Smearing bounds for a quantum plasma of four species

Point charges Z fill space on a rigid background of charge density −3/(4πr_s³), with Coulomb forces, in Hartree units. We bound the ground-state energy per particle, ε, at r_s = 0.03, 0.1, 3 and 5.

Species | Fixed share | Z | Mass | Statistics
A | 0.2 | 1 | 1 | Fermi, two flavours
B | 0.3 | 2 | 2 | Fermi, one flavour
C | 0.4 | 4 | 3 | Fermi, one flavour
D | 0.1 | 5 | 5 | Fermi, one flavour

Bounds are rounded outwards (lower ones down, upper ones up) unless marked "about", and each species' trial energy is rounded up. Gaps come from the printed numbers.

Following Lieb and Narnhofer, smear each charge over a radius R, with a share Q(y) of it within yR. By Newton's theorem that lowers the repulsion, and with the self-energies Z²α/R added the electrostatic energy is positive. Here α = (1 + ∫₀¹Q²/y² dy)/2. The background costs ZβR²/(2r_s³) more, with β = ∫₀¹y² dQ. The best R = r_s∛(Zα/β) bounds the potential energy by −cZ^(5/3)/r_s, where c = (3/2)∛(α²β).

(a) The density ∝ (1 + 5y²)/y² has Q = (3/8)y + (5/8)y³, so Q²/y² = 9/64 + (15/32)y² + (25/64)y⁴. Then 2α = 1 + 9/64 + 5/32 + 5/64 = 11/8, and β = 1/8 + 3/8 = 1/2. So ∛(α/β) = 1.112 and c ≤ 0.9274.

(b) The density ∝ y³(1 + 5y³)(1 − y) has Q = (21/10)y⁶ − (9/5)y⁷ + 7y⁹ − (63/10)y¹⁰, so Q²/y² = (441/100)y¹⁰ − (189/25)y¹¹ + (81/25)y¹² + (147/5)y¹³ − (2583/50)y¹⁴ + (567/25)y¹⁵ + 49y¹⁶ − (441/5)y¹⁷ + (3969/100)y¹⁸. Then 2α = 1 + 441/1100 − 63/100 + 81/325 + 21/10 − 861/250 + 567/400 + 49/17 − 49/10 + 3969/1900 = 107614843/92378000, and β = 63/40 − 7/5 + 63/11 − 21/4 = 287/440. So ∛(α/β) = 0.9630 and c ≤ 0.9073.

(c) The density ∝ (1 + y)(1 − y) has Q = (5/2)y³ − (3/2)y⁵, so Q²/y² = (25/4)y⁴ − (15/2)y⁶ + (9/4)y⁸. Then 2α = 1 + 5/4 − 15/14 + 1/4 = 10/7, and β = 3/2 − 15/14 = 3/7. So ∛(α/β) = 1.186 and c ≤ 0.9037.

The uniform ball has α = β = 3/5 and c = 9/10, the best of these. Here ⟨Z^(5/3)⟩ = 0.2 + 0.3 × 3.17480 + 0.4 × 10.0794 + 0.1 × 14.6201 = 6.64621, which one radius for all would raise to ∛(⟨Z²⟩²⟨Z⟩) = ∛(10.3² × 2.9) = 6.75083. Ideal Fermi seas bound the kinetic energy by (0.2 × 0.185822 + 0.3 × 0.193263 + 0.4 × 0.156081 + 0.1 × 0.0371644)/r_s² = 0.161292/r_s². From above, fermions take the best of a Fermi sea, a polarized one and a polarized determinant of Gaussians on a bcc lattice. The species are either mixed but independent, or apart in neutral domains, and the table has each one's energy per particle.

r_s | 0.03 | 0.1 | 3 | 5
ε ≥, uniform balls of one radius | −23.4 | −44.63 | −2.008 | −1.209
ε ≥, (a) | −26.3 | −45.51 | −2.037 | −1.227
ε ≥, (b) | −21.8 | −44.18 | −1.993 | −1.200
ε ≥, (c) | −21.0 | −43.94 | −1.985 | −1.195
ε ≥, uniform balls with R ∝ ∛Z | −20.2 | −43.69 | −1.976 | −1.190
A mixed | 200.3 (sea) | 16.71 (sea) | −0.046 (crystal) | −0.038 (crystal)
B mixed | 178.7 (sea) | 8.49 (sea) | −0.429 (crystal) | −0.275 (crystal)
C mixed | 14.4 (sea) | −33.67 (crystal) | −2.220 (crystal) | −1.366 (crystal)
D mixed | −124.0 (crystal) | −53.18 (crystal) | −2.309 (crystal) | −1.402 (crystal)
ε ≤, mixed | 87.1 | −12.89 | −1.256 | −0.776
A apart | 1212.5 (sea) | 105.92 (sea) | −0.029 (sea) | −0.047 (sea)
B apart | 552.8 (sea) | 36.93 (sea) | −0.659 (crystal) | −0.434 (crystal)
C apart | 63.9 (sea) | −35.42 (crystal) | −2.676 (crystal) | −1.651 (crystal)
D apart | −148.0 (sea) | −83.69 (crystal) | −4.076 (crystal) | −2.485 (crystal)
ε ≤, apart | 419.1 | 9.73 | −1.681 | −1.048
best gap/(0.9⟨Z^(5/3)⟩/r_s) | 54% | 51% | 15% | 12%

With each species in its own neutral domain, the kinetic bound becomes about 0.491540/r_s², so ε ≥ 346.7 and −10.67 at r_s = 0.03 and 0.1. That exceeds the upper bound, so there they don't separate in that way.